Second-order bounds on the C2–C5 spin correlation in 4-aminophenol

4-Aminophenol, C₆H₇NO, is the planar ring C(OH)–CH–CH–C(NH₂)–CH–CH, numbered 1 to 6 in that order, with O7 on C1 and N8 on C4. The ring atoms lie on a circle in the yz plane, with z pointing from its centre to C1 and numbers increasing from +z towards +y, and outside bonds are radial (120° angles within substituents, O–H turned towards the next ring atom). It has C1–C2 = 1.41, C2–C3 = 1.40, C3–C4 = 1.41, C4–C5 = 1.41, C5–C6 = 1.40, C6–C1 = 1.39, C1–O7 = 1.36, C4–N8 = 1.39, O–H = 0.97, C–H = 1.09 and N–H = 1.01 Å. Ĥ is the Coulomb Hamiltonian of 10 π electrons (48 more are frozen) in 8 orbitals: π₁² π₂² π₃² π₄² π₅² of Hartree–Fock (RHF) in cc-pVDZ, and the 3 virtual π combinations closest to the STO-3G space. Its rounded integrals define a finite-basis problem, not the continuum one. Energies are in Eh, with totals counted from E(RHF) = −360.609 Eh. The Fock levels are π₁ −0.573 (59% on O7), π₂ −0.513 (34% on N8), π₃ −0.416 (39% on N8), π₄ −0.335, π₅ −0.260, π₆ 0.239 (28% on C2), π₇ 0.272 (34% on C4) and π₈ 0.476 (19% on C4). Percentages are uncertified weights of orbitals on atoms and, below, of vectors in excitations i → a of the RHF determinant (only the largest are listed).

ψ is the lowest of 1176 ¹A′ states (in Cs), and A is the C2–C5 spin correlation, the scalar product of the π spins on the two atoms. Operators are projected on these states. Atomic orbitals are the valence STO-3G functions, projected on the active orbitals and Löwdin-orthogonalized. Enclose ⟨A⟩ in ψ with a width quadratic in the error of the trial states φ: configuration interaction truncated by excitation rank. A sharp floor under the second level may be used. Bounds are rounded outwards. Widths are taken from the printed bounds; other table entries, intermediate steps and diagnostics use unrounded values.

As exceptions, shares of the width and ratios quoted in the text come from the printed numbers. The bound s on the sine of φ's angle to ψ is rounded up.

On the ¹A′ states, verified factorizations give A₋ = −0.75 ≤ A ≤ A₊ = 0.25. The second ¹A′ level (54% π₅ → π₆), rounded down, is β = 0.166. A verified Cholesky factorization of Ĥ − β plus a rank-one term proves that only ψ lies below it (this step needs the whole matrix, and is not timed below). Let E and a be the means in φ, r = (Ĥ − E)φ, σ = ‖r‖ and f = (A − a)φ. By Temple and Eckart, the sine of φ's angle to ψ is at most s = σ/√(σ² + (β − E)²).

For x ⊥ φ, subtracting [Ĥ, |x⟩⟨φ| − |φ⟩⟨x|] from A leaves ⟨A⟩ unchanged since ψ is an eigenstate (the hypervirial theorem). In φ, the mean becomes a′ = a − 2⟨r, x⟩ and the spread ρ = ‖f − Kx‖, where K is Ĥ − E projected off φ. Splitting ψ along and across φ then puts ⟨A⟩ between a′ ∓ 2sρ + s²(A∓ − a′ ∓ 2σ‖x‖), and solving Kx ≈ f removes the term linear in s.

CISDTQ has E = −0.0659 and σ = 0.008748, so s = 0.008748/√(0.008748² + 0.2319²) < 0.0378. It has a = −0.08699, ‖f‖ = 0.3340 and ⟨r, f⟩ = 1.99×10⁻⁵. On f, K has mean 0.48863 and root mean square 0.51950, so the best multiple is x = (0.48863/0.51950²) f = 1.81 f, with ρ = 0.3340×√(1 − (0.48863/0.51950)²) ≈ 0.113. With x minimizing ρ among m vectors f, Kf, …:
m | ms | ρ | ‖x‖ | a′ | 2sρ | lower | upper
0 | – | 0.334 | 0 | −0.08699 | 0.0252 | −0.114 | −0.061
1 | 8 | 0.113 | 0.605 | −0.08706 | 0.00855 | −0.097 | −0.078
2 | 22 | 0.0478 | 0.723 | −0.08703 | 0.00361 | −0.0917 | −0.0829
4 | 33 | 0.0106 | 0.767 | −0.08704 | 0.000801 | −0.0889 | −0.0857
8 | 48 | 0.00110 | 0.771 | −0.08705 | 8.33×10⁻⁵ | −0.0881 | −0.0864
16 | 71 | 3.64×10⁻⁵ | 0.771 | −0.08705 | 2.74×10⁻⁶ | −0.0881 | −0.0865

At m = 8 the bounds are −0.08705 − 8.33×10⁻⁵ − 0.00142×(0.663 + 0.013) and −0.08705 + 8.33×10⁻⁵ + 0.00142×(0.337 + 0.013). The two terms in ρ are then 9.8% of the width, against 95% at m = 0. The last x is 14% π₄ π₅ → π₆², 9.3% π₄ → π₈ and 9.3% π₃ → π₆, and its largest contributions to a′ − a are −1.1×10⁻⁵ (π₃² π₄² π₅² → π₆² π₇² π₈²), −8.4×10⁻⁶ (π₂ π₃ π₄² π₅² → π₆² π₇² π₈²) and −8.1×10⁻⁶ (π₁ π₃ π₄² π₅² → π₆² π₇² π₈²).

Diagonalization gives −0.0870, from which these errors are counted. Each row uses the first m within 15% of its best width (before clipping to A's range), and the last column divides its width by 0.0459, the distance from RHF's −0.0411 to the uncertified true −0.0870 (A₋ or A₊ marks a bound no better than that):
φ | dimension | σ | s | error of a | of the last a′ | width at m = 0 | m used | lower | upper | relative width
RHF | 1 | 0.228 | 0.809 | 0.046 | −0.0019 | 1.0 | 2 | A₋ | A₊ | 22
CISD | 136 | 0.0727 | 0.304 | 0.0024 | 8.2×10⁻⁵ | 0.50 | 8 | −0.16 | −0.04 | 2.6
CISDT | 466 | 0.0658 | 0.277 | 0.0056 | 0.00040 | 0.45 | 8 | −0.146 | −0.052 | 2.0
CISDTQ | 901 | 0.00875 | 0.0378 | 5.6×10⁻⁵ | −3.8×10⁻⁷ | 0.053 | 8 | −0.0881 | −0.0864 | 0.037
CISDTQ5 | 1126 | 0.00826 | 0.0356 | 5.6×10⁻⁵ | −3.6×10⁻⁷ | 0.050 | 8 | −0.0880 | −0.0865 | 0.033

From CISD to CISDTQ5, s falls 8.5-fold, the plain width 10-fold and the corrected one 80-fold. The RHF value, −0.04108, is first excluded by CISDT, and CISDTQ5 proves that correlation in this space lowers ⟨A⟩ by 0.0454 to 0.0470. ⟨A⟩ is negative, as CISD is the first to prove.